# Onsager's bound, improved by the squares of the random-phase approximation: 8 electrons in 6 orbitals of hydrogen thioperoxide with its O–H3 bond stretched to 1.30 Å

Hydrogen thioperoxide (H₂OS, SMILES OS), with its O–H3 bond stretched from 0.96 to 1.30 Å. Bond lengths in Å: O–S 1.66. We keep 8 electrons in 6 localized RHF/6-31G orbitals, and freeze the other 18. Filled in the mean field: 1 = sp(O), 2 = σ(O–S), 3 = σ(O–H3), 4 = p(O). Empty: 5 = σ*(O–H3), 6 = σ*(O–S).

H = Σ h_pq E_pq + ½ Σ (pq|rs) (E_pq E_rs − δ_qr E_ps), where E_pq = a†_p↑ a_q↑ + a†_p↓ a_q↓. It is defined by these rounded integrals, in millihartree, with h_pq = h_qp and (pq|rs) = (qp|rs) = (rs|pq). Any others are zero.
h11 = −5325, h22 = −4804, h33 = −4597, h44 = −4948, h55 = −3599, h66 = −3391, h12 = −385, h13 = −298, h14 = 6, h15 = 12, h16 = 31, h23 = −258, h24 = 5, h25 = 76, h26 = −1096, h34 = 3, h35 = −1059, h36 = 14, h45 = −8, h46 = 38, h56 = 109
(11|11) = 890, (11|22) = 565, (11|33) = 564, (11|44) = 733, (11|55) = 501, (11|66) = 476, (22|22) = 702, (22|33) = 503, (22|44) = 602, (22|55) = 436, (22|66) = 559, (33|33) = 681, (33|44) = 588, (33|55) = 610, (33|66) = 412, (44|44) = 770, (44|55) = 507, (44|66) = 488, (55|55) = 620, (55|66) = 364, (66|66) = 507
(12|12) = 42, (13|13) = 48, (14|14) = 119, (15|15) = 48, (16|16) = 43, (23|23) = 32, (24|24) = 46, (25|25) = 20, (26|26) = 156, (34|34) = 40, (35|35) = 188, (36|36) = 17, (45|45) = 20, (46|46) = 21, (56|56) = 13
(11|12) = −1, (11|13) = −10, (11|14) = −1, (11|15) = −36, (11|16) = −45, (11|23) = −12, (11|25) = −40, (11|26) = 194, (11|34) = 1, (11|35) = 197, (11|36) = −28, (11|45) = 2, (11|46) = −7, (11|56) = −48, (22|12) = 59, (22|13) = −1, (22|15) = −21, (22|16) = 45, (22|23) = 36, (22|24) = −1, (22|25) = −10, (22|26) = 122, (22|35) = 148, (22|36) = 22, (22|45) = 1, (22|46) = −4, (22|56) = −15, (33|12) = 7, (33|13) = 55, (33|14) = −1, (33|15) = 46, (33|16) = −18, (33|23) = 37, (33|24) = −1, (33|25) = 19, (33|26) = 145, (33|35) = 85, (33|45) = 1, (33|46) = −5, (33|56) = −8, (44|12) = 35, (44|13) = 27, (44|14) = −3, (44|16) = −2, (44|23) = 28, (44|24) = −2, (44|25) = −12, (44|26) = 189, (44|34) = −1, (44|35) = 187, (44|45) = 1, (44|46) = −8, (44|56) = −25, (55|12) = 8, (55|13) = 30, (55|14) = −1, (55|15) = 39, (55|16) = −13, (55|23) = 16, (55|24) = −1, (55|25) = 16, (55|26) = 120, (55|35) = 1, (55|36) = −6, (55|46) = −4, (55|56) = −11, (66|12) = 30, (66|13) = 3, (66|14) = −2, (66|15) = −13, (66|16) = 32, (66|23) = 18, (66|24) = −3, (66|25) = −11, (66|26) = 56, (66|34) = −1, (66|35) = 114, (66|36) = 15, (66|45) = 1, (66|46) = −3, (66|56) = −14
(12|13) = −21, (12|14) = 1, (12|15) = −24, (12|16) = 37, (12|23) = 4, (12|25) = −5, (12|26) = 23, (12|35) = 12, (12|36) = 7, (12|46) = −1, (12|56) = −1, (13|14) = 1, (13|15) = 45, (13|16) = −21, (13|23) = 9, (13|25) = 11, (13|26) = 8, (13|35) = 17, (13|36) = −1, (13|56) = 3, (14|15) = 1, (14|16) = −1, (14|24) = 39, (14|34) = 34, (14|45) = 14, (14|46) = 15, (15|16) = −21, (15|23) = 10, (15|25) = 14, (15|26) = −2, (15|35) = −9, (15|56) = 5, (16|23) = 6, (16|24) = −1, (16|25) = −1, (16|26) = −5, (16|35) = −1, (16|36) = 10, (16|56) = 2, (23|25) = 20, (23|26) = 16, (23|35) = 18, (23|36) = 19, (23|56) = 15, (24|34) = 17, (24|45) = 5, (24|46) = 25, (25|26) = −3, (25|35) = −13, (25|36) = 13, (25|56) = 14, (26|35) = 76, (26|36) = −3, (26|45) = 1, (26|46) = −4, (26|56) = −11, (34|36) = −1, (34|45) = 24, (34|46) = 6, (35|36) = 5, (35|45) = 1, (35|46) = −2, (35|56) = −11, (36|56) = 12, (45|46) = 2

Proved bounds are rounded outwards, the gaps between them come from the printed numbers, and a number after “at most” is rounded up. Means, estimates and other approximate numbers below are rounded one at a time, so a list of them can miss its exact total in the last digit, and one that shows as zero may just be small. The bounds and gains that are used to compare choices come from unrounded coefficients, so a proof with rounded ones can differ from them. Choices that are combined are tuned again together, so their gains do not simply add.

The aim is to bound the lowest energy E of 8 electrons from below, by writing H as nonnegative operators plus a one-electron operator. Write E12 for E_pq with p = 1 and q = 2, n1 = E11, T12 = E12 + E21 and |A|² = A†A.

## The repulsion as a sum of squares

Measure the densities from their mean-field values: δn1 = n1 − 2, δn2 = n2 − 2, δn3 = n3 − 2, δn4 = n4 − 2, δn5 = n5 and δn6 = n6. Let X_pq be δn_p for p = q and T_pq for p < q, and W = ½ Σ (pq|rs) X_pq X_rs, summed over p ≤ q and r ≤ s. Then H − W = Σ h_pq E_pq + J − S. Here J is the mean field's Hartree potential less its Hartree energy, and S = ½ Σ (pr|rq) E_pq is the self-interaction:
J = −20306 + 5504 n1 + 4744 n2 + 4672 n3 + 5386 n4 + 4108 n5 + 3870 n6 + 200 T12 + 142 T13 − 10 T14 − 22 T15 − 40 T16 + 178 T23 − 8 T24 − 86 T25 + 1300 T26 + 1234 T35 − 12 T36 + 10 T45 − 48 T46 − 192 T56
S = 595 n1 + 499 n2 + 503 n3 + 508 n4 + 454.5 n5 + 378.5 n6 + 57.5 T12 + 42 T13 − 2 T14 + 15.5 T15 + 14.5 T16 + 26.5 T23 − 3 T24 − 3 T25 + 136.5 T26 + 0.5 T34 + 93.5 T35 + 2.5 T36 + T45 − 6.5 T46 − 21 T56

With exact Coulomb integrals W would be a sum of squares, but with these rounded ones, completing squares in the order δn1, δn2, δn3, δn4, δn5, δn6, T12, T13, T14, T15, T16, T23 gives the last of them the weight −7.9. A numerical search for a cheap repair leads us to add 1.5 T13² to W, and take it off again with T13² ≤ 8 − 2 n1 − 2 n3. This holds because T_pq² is at most 0, 1, 4, 1 and 0 when orbitals p and q hold 0, 1, 2, 3 and 4 electrons.

Completing the square in each X in turn (a Cholesky factorization) writes W as a sum of squares of Hermitian operators, whose weights are all positive: δn1 445, δn2 172, δn3 131, δn4 48, δn5 36, δn6 30, T12 12, T13 7.6, T14 59, T15 1.1, T16 1.5, T23 6.5, T24 17, T25 0.39, T26 16, T34 15, T35 16, T36 0.35, T45 2.1, T46 1.5, T56 0.28. Dropping W, as Onsager did, leaves
H ≥ −20318 − 413 n1 − 559 n2 − 425 n3 − 70 n4 + 54.5 n5 + 100.5 n6 − 242.5 T12 − 198 T13 − 2 T14 − 25.5 T15 − 23.5 T16 − 106.5 T23 − 7 T25 + 67.5 T26 + 2.5 T34 + 81.5 T35 − 0.5 T36 + T45 − 3.5 T46 − 62 T56
A one-electron operator is least when the lowest eigenvectors of its matrix are filled with two electrons each. Its eigenvalues, rounded down, are −843.8, −387, −203.2, −70, 37.3 and 154.3, so E ≥ −20318 − 2·843.8 − 2·387 − 2·203.2 − 2·70 = −23326. Here and below, weights and slacks are shown rounded, but the weights' signs and the bounds on the eigenvalues were checked in exact arithmetic.

## A trial state

H is small enough to diagonalize numerically, so we use the ground state and its energy to choose a short trial state, allowing up to seven configurations and 26 determinants in all. For an upper bound, mix these configurations, where |↑2↓220⟩ means a†_1↑ a†_2↑ a†_2↓ a†_3↓ a†_4↑ a†_4↓ a†_5↑ a†_5↓ acting on the vacuum, and so on:
φ1 = |222200⟩
φ2 = |220220⟩
φ3 = |202202⟩
φ4 = |2↑↑2↓↓⟩ − 2|2↑↓2↑↓⟩ + |2↑↓2↓↑⟩ + |2↓↑2↑↓⟩ − 2|2↓↑2↓↑⟩ + |2↓↓2↑↑⟩
φ5 = |↑2↓220⟩ − |↓2↑220⟩
φ6 = |↑↓2202⟩ − |↓↑2202⟩
φ7 = |022220⟩
The determinant |222200⟩ has the energy −2·5325 − 2·4804 − 2·4597 − 2·4948 + 890 + 702 + 681 + 770 + 4·565 + 4·564 + 4·733 + 4·503 + 4·602 + 4·588 − 2·42 − 2·48 − 2·119 − 2·32 − 2·46 − 2·40 = −22739. By the Slater–Condon rules, the lower triangle of ⟨φi|H + 22739|φj⟩ is
φ1: 0
φ2: 188, 1155
φ3: 156, 0, 1533
φ4: 456, 366, 366, 17658
φ5: 18, −450, 0, 6, 2716
φ6: 10, 0, −570, 24, 0, 3058
φ7: 48, 48, 0, 0, −320, 0, 1908
Take ψ = 100 φ1 − 16 φ2 − 10 φ3 − 2 φ4 − 3 φ5 − 2 φ6 − 3 φ7. Then ⟨ψ|H + 22739|ψ⟩ = −594964 and ⟨ψ|ψ⟩ = 10439, so E ≤ −22739 − 594964/10439 ≤ −22795.9.

## Where the slack is

Dropping W treats every X as if it could stay at zero. But in |222200⟩ a transition density T_ia, from an orbital i to an emptier orbital a, has ⟨T_ia²⟩ = n_i − n_a, so the loss should be near ½ Σ (n_i − n_a)(ia|ia) = 48 + 43 + 20 + 156 + 188 + 17 + 20 + 21 = 513. The bounds are in fact about 530.1 apart, of which ⟨W⟩ in ψ is 417.4, and 112.5 is the one-electron operator's mean in ψ above its minimum. Making W positive costs 0.1. Rounding accounts for the remaining 0.1.

## Squares that nearly vanish on the ground state

The de-excitation E_ia gives zero on the mean-field state, so a square built around it wastes little. With a little T_ia added, w E_ia + c T_ia = (w + c) E_ia + c E_ai has the form of an annihilation operator of the random-phase approximation. For any C = Σ c_pq X_pq and w > 0,
|w E_ia + C|²/w = w E_ai E_ia + ½ (T_ia C + C T_ia) + C²/w + ½ [E_ai − E_ia, C].
The two middle terms come out of W. The commutator is a one-electron operator, by [E_pq, E_rs] = δ_qr E_ps − δ_ps E_rq. The first term has to be paid for by the gap between the two orbitals' levels, which are the coefficients of n_i and n_a in the bound on H above. The operator E_ai E_ia is at most 2, and vanishes if a is empty or i is full, so for any split w = u + v with u, v ≥ 0,
2u (2 − n_i) + 2v n_a − w E_ai E_ia ≥ 0.
Subtracting this from H raises level i by 2u and lowers level a by 2v. For an estimate take C = c T_ia alone. It uses up the term ½ K T_ia² of W, where K = (ia|ia), when c + c²/w = K/2, and its commutator c (n_a − n_i) then gains c for each electron that i has more than a. The levels meet when 2w + 2c reaches their gap Δ, which gives c = KΔ/(2K + 2Δ).

| excitation i → a | K | Δ | c | w | estimated gain |
| --- | --- | --- | --- | --- | --- |
| 1 → 5 | 48 | 467.5 | 22 | 212 | 44 |
| 1 → 6 | 43 | 513.5 | 20 | 237 | 40 |
| 2 → 5 | 20 | 613.5 | 9.7 | 297 | 19 |
| 2 → 6 | 156 | 659.5 | 63 | 267 | 126 |
| 3 → 5 | 188 | 479.5 | 67.5 | 172 | 135 |
| 3 → 6 | 17 | 525.5 | 8 | 255 | 16 |
| 4 → 5 | 20 | 124.5 | 8.6 | 54 | 17 |
| 4 → 6 | 21 | 170.5 | 9.3 | 76 | 19 |

Excitations that share an orbital have to share its distance from the Fermi level, so begin with the best set that share none, leaving out any that gains under a tenth as much as the largest. That is 2 → 6 and 3 → 5, for an estimated gain of 261. Once T_ia² is used up, W can stay positive only if its other terms with T_ia go too. So each further X_pq enters C with about (ia|pq)/(1 + 2c/w), less whatever any other squares already take of that coupling. Since all the levels have to fit around one Fermi level, we take w and its split into u and v from a numerical optimization of every coefficient, and then tune them to suit this rule for C.

For 2 → 6 take u = 91 and v = 0:
364 − 182 n2 − 91 E62E26 ≥ 0
|91 E26 + C26|²/91 ≥ 0, with C26 = 48.9 T26 + 80.9 δn1 + 48.9 δn2 + 65.5 δn3 + 79.2 δn4 + 59.8 δn5 + 18.7 δn6 + 10.5 T12 + 2.6 T13 − 0.3 T15 − 2.4 T16 + 6.5 T23 − 0.4 T25 + 20.5 T35 − 1.9 T36 + 0.4 T45 − 1.8 T46 − 4.6 T56
½ [E62 − E26, C26] = −48.9 n2 + 48.9 n6 + 1.2 T12 + 5.25 T16 + 0.95 T23 + 0.9 T24 + 2.3 T25 + 15.1 T26 + 3.25 T36 − 0.2 T56

For 3 → 5 take u = 54 and v = 0:
216 − 108 n3 − 54 E53E35 ≥ 0
|54 E35 + C35|²/54 ≥ 0, with C35 = 47.5 T35 + 58.2 δn1 + 45.6 δn2 + 20.1 δn3 + 54.8 δn4 − 9.4 δn5 + 38.2 δn6 + 2.6 T12 + 5.7 T13 − 3.2 T15 + 5.5 T23 − 4.6 T25 + 12.1 T26 + 2.1 T36 + 0.3 T45 − 0.4 T46 − 3.2 T56
½ [E53 − E35, C35] = −47.5 n3 + 47.5 n5 + 1.6 T13 + 2.85 T15 + 2.3 T23 + 2.75 T25 − 0.15 T34 + 14.75 T35 + 1.6 T36 + 1.05 T56

Subtract all these nonnegative operators from H. An exact Cholesky factorization confirms that what remains of W is still a sum of squares. Its terms in the T_ia² are roughly
24 T15² + 21 T16² + 9.6 T25² + 0.11 T26² + 0.099 T35² + 8.4 T36² + 10 T45² + 10 T46²
Dropping it leaves
H ≥ −20898 − 413 n1 − 328.1 n2 − 269.5 n3 − 70 n4 + 7 n5 + 51.6 n6 − 243.7 T12 − 199.6 T13 − 2 T14 − 28.35 T15 − 28.75 T16 − 109.75 T23 − 0.9 T24 − 12.05 T25 + 52.4 T26 + 2.65 T34 + 66.75 T35 − 5.35 T36 + T45 − 3.5 T46 − 62.85 T56
Its eigenvalues, rounded down, are −727.8, −203.8, −136.7, −70, 5.1 and 110.9, so E ≥ −20898 − 2·727.8 − 2·203.8 − 2·136.7 − 2·70 = −23174.6.

The lower bound is at most 378.7 below the upper bound. Evaluating each nonnegative part in ψ shows where that slack lies.

| part | slack |
| --- | --- |
| the bound on E62E26 | 2.0 |
| the square for 2 → 6 | 28.5 |
| the bound on E53E35 | 2.9 |
| the square for 3 → 5 | 38.7 |
| making W positive | 0.1 |
| what remains of W | 170.9 |
| the one-electron part | 135.6 |

## What to add next

- A square for another excitation takes its exchange integral out of W, but competes for the same gaps.
- The bound on E_ai E_ia is loose when both electrons have moved from i to a. Squares of pair operators can put that slack to use. A plain square leaves a loss of K − 2c = K²/(K + Δ), which is roughly twice the pair's true correlation energy, so they should win back about half of that.
- Any sum q of the δn is an integer, so q(q + 1) ≥ 0 and q(q − 1) ≥ 0. Subtracting a multiple of the first spends some of W to lower those orbitals' levels, and of the second to raise them, which can leave more room for u and v.
- A leftover term in T_ia lets the one-electron part mix i and a without paying any repulsion. Centring the squares on another density adds that density's potential, which can cancel the term.

With every coefficient optimized numerically, the inequalities used so far would give about −23170.6. The table has a selection of candidates. Of the other excitations, we try only the five with the largest estimated gains. The last column is how much each candidate would add to that, optimized in the same way (computed, not proved).

| candidate | evidence | gain |
| --- | --- | --- |
| a square for 1 → 5 | what remains of W's T15² term is 44 in ψ, and level 5 is now 420 above level 1 | 42.8 |
| a square for 1 → 6 | what remains of W's T16² term is 42 in ψ, and level 6 is now 465 above level 1 | 39.1 |
| a square for 2 → 5 | what remains of W's T25² term is 18 in ψ, and level 5 is now 335 above level 2 | 12.3 |
| a square for 4 → 5 | what remains of W's T45² term is 19 in ψ, and level 5 is now 77 above level 4 | 21.4 |
| a square for 4 → 6 | what remains of W's T46² term is 21 in ψ, and level 6 is now 122 above level 4 | 20.5 |
| pair squares for 2 → 6 | ½ K²/(K + Δ) ≈ 14.9 | 16.6 |
| pair squares for 3 → 5 | ½ K²/(K + Δ) ≈ 26.5 | 19.5 |
| an upward shift of levels 3 and 5 | now at −270 and 7 | 0.6 |
| a downward shift of level 4 | now at −70 | 0.0 |
| new centres | T35 has the coefficient 67, and level 5 is now 277 above level 3 | 134.1 |

Go through the best candidates in order of gain, keeping each that still adds enough to those already kept, up to three now and two more in a second and last round. What counts as enough is set afresh in each round, from its best gain and the distance to the upper bound. Take new centres, a square for 1 → 5 and a square for 1 → 6, for a bound of about −22985.2.

After that the others would add: a square for 2 → 5, 7.6; a square for 4 → 5, 14.3; a square for 4 → 6, 15.7; pair squares for 2 → 6, 13.0; pair squares for 3 → 5, 16.7; an upward shift of levels 3 and 5, 2.2; a downward shift of level 4, 0.0. None of these is much more than a tenth of the distance to the upper bound, so stop there.

## The improved proof

Start again from Onsager's form of H, with new weights and with operators D in place of the C. The weights are found as before, and the D follow the same rule as the C. With that rule and the rounding, the proof can fall short of the optimized bound.

For 2 → 6 take u = 146 and v = 0:
584 − 292 n2 − 146 E62E26 ≥ 0
|146 E26 + D26|²/146 ≥ 0, with D26 = 54.7 T26 + 96.1 δn1 + 58.9 δn2 + 77.5 δn3 + 94.4 δn4 + 70.4 δn5 + 23.1 δn6 + 12.8 T12 + 3 T13 − 0.5 T15 − 2.4 T16 + 7.9 T23 − 0.6 T25 + 23.3 T35 − 2.1 T36 + 0.5 T45 − 2.2 T46 − 5.5 T56
½ [E62 − E26, D26] = −54.7 n2 + 54.7 n6 + 1.2 T12 + 6.4 T16 + 1.05 T23 + 1.1 T24 + 2.75 T25 + 17.9 T26 + 3.95 T36 − 0.3 T56

For 3 → 5 take u = 105 and v = 0:
420 − 210 n3 − 105 E53E35 ≥ 0
|105 E35 + D35|²/105 ≥ 0, with D35 = 58 T35 + 78.4 δn1 + 61.3 δn2 + 29.3 δn3 + 74.6 δn4 − 9.6 δn5 + 50.6 δn6 + 3.6 T12 + 8.2 T13 − 3.4 T15 − 0.2 T16 + 7.5 T23 − 5.9 T25 + 16.7 T26 + 2.7 T36 + 0.4 T45 − 0.6 T46 − 4.3 T56
½ [E53 − E35, D35] = −58 n3 + 58 n5 + 1.7 T13 + 4.1 T15 + 2.95 T23 + 3.75 T25 − 0.2 T34 + 19.45 T35 + 2.15 T36 + 1.35 T56

For 1 → 5 take u = 25 and v = 0:
100 − 50 n1 − 25 E51E15 ≥ 0
|25 E15 + D15|²/25 ≥ 0, with D15 = 14.5 T15 − 18.4 δn1 − 3.7 δn2 + 21.8 δn3 + 2.7 δn4 + 17.7 δn5 − 1.6 δn6 − 7.9 T12 + 20 T13 + 0.4 T14 − 5.1 T16 + 5.6 T23 − 0.1 T24 + 6.4 T25 − 0.1 T26 − 0.8 T35 + T36 + 2.4 T56
½ [E51 − E15, D15] = −14.5 n1 + 14.5 n5 − 3.2 T12 + 0.4 T13 − 18.05 T15 − 1.2 T16 − 3.95 T25 + 10 T35 + 0.2 T45 − 2.55 T56

For 1 → 6 take u = 15 and v = 8:
60 − 30 n1 + 16 n6 − 23 E61E16 ≥ 0
|23 E16 + D16|²/23 ≥ 0, with D16 = 13 T16 − 23 δn1 + 21.4 δn2 − 3 δn3 + 1.2 δn4 − 1.7 δn5 + 15.2 δn6 + 16 T12 − 6 T13 − 0.4 T14 − 4.7 T15 + 4 T23 − 0.5 T24 + 0.7 T25 − 0.4 T26 + 4.8 T36 + 1.3 T56
½ [E61 − E16, D16] = −13 n1 + 13 n6 + 0.2 T12 − 2.4 T13 − 0.65 T15 − 19.1 T16 + 8 T26 − 3 T36 − 0.2 T46 − 2.35 T56

To recentre, replace each X by X − x in the D and in what remains of W, and each E_ia in its square by E_ia − x_ia/2. These squares stay nonnegative, and the commutators don't change. The x are tuned numerically along with the weights, and x_ia tends to have the opposite sign to the leftover coefficient of T_ia:
−0.16 for δn1, −0.08 for δn2, −0.12 for δn3, 0.2 for δn5, 0.14 for δn6, 0.2 for T12, 0.28 for T13, −0.02 for T15, 0.02 for T16, −0.2 for T23, 0.02 for T25, −0.04 for T26, −0.04 for T35, −0.04 for T36, 0.06 for T46, 0.34 for T56
The old squares minus the new ones is linear in the X, and joins the one-electron part. It is Σ (pq|rs) x_pq (X_rs − ½ x_rs) + ½ Σ w x_ia (T_ia − ½ x_ia), plus 2ε x_pq (T_pq − ½ x_pq) for each term ε T_pq² that was added to W. That comes to
569.8684 − 121.28 n1 − 53.04 n2 − 36.24 n3 − 81.62 n4 − 15.78 n5 − 34.96 n6 + 1.16 T12 + 8.74 T13 + 1.14 T14 + 14.49 T15 + 9.97 T16 + 0.54 T23 + 1.06 T24 + 9.64 T25 − 38.9 T26 + 0.1 T34 − 50.66 T35 + 4.72 T36 − 0.34 T45 + 2.12 T46 + 8.36 T56

Subtract all these nonnegative operators from H. An exact Cholesky factorization confirms that what remains of W is still a sum of squares. Its terms in the T_ia² are roughly
0.018 T15² + 0.072 T16² + 8.0 T25² + 0.14 T26² + 0.22 T35² + 7.4 T36² + 10 T45² + 10 T46²
Dropping it leaves
H ≥ −20912.1316 − 426.78 n1 − 265.34 n2 − 193.24 n3 − 151.62 n4 − 33.78 n5 − 18.16 n6 − 239.54 T12 − 188.96 T13 − 0.86 T14 + 3.59 T15 + 0.37 T16 − 109.96 T23 − 0.04 T24 + 0.09 T25 + 2.7 T26 + 2.8 T34 + 1.39 T35 + 1.12 T36 + 0.46 T45 − 1.18 T46 − 49.79 T56
Its eigenvalues, rounded down, are −693.7, −151.8, −115.2, −76.5, −76.4 and 24.5, so E ≥ −20912.1316 − 2·693.7 − 2·151.8 − 2·115.2 − 2·76.5 = −22986.5316.

The lower bound is at most 190.7 below the upper bound. Evaluating each nonnegative part in ψ shows where that slack lies.

| part | slack |
| --- | --- |
| the bound on E62E26 | 3.2 |
| the square for 2 → 6 | 19.7 |
| the bound on E53E35 | 5.6 |
| the square for 3 → 5 | 25.3 |
| the bound on E51E15 | 0.1 |
| the square for 1 → 5 | 23.3 |
| the bound on E61E16 | 0.5 |
| the square for 1 → 6 | 20.3 |
| making W positive | 0.1 |
| what remains of W | 81.5 |
| the one-electron part | 11.0 |
| rounding of the total and of the rows above | 0.1 |

## Result

So, rounding outwards, −22986.6 ≤ E ≤ −22795.9 is proved for this Hamiltonian. The window is 190.7 millihartree wide, against the 56.9 by which the upper bound lies below the mean-field determinant. Diagonalizing in floating point gives E ≈ −22802.6, which isn't part of the proof.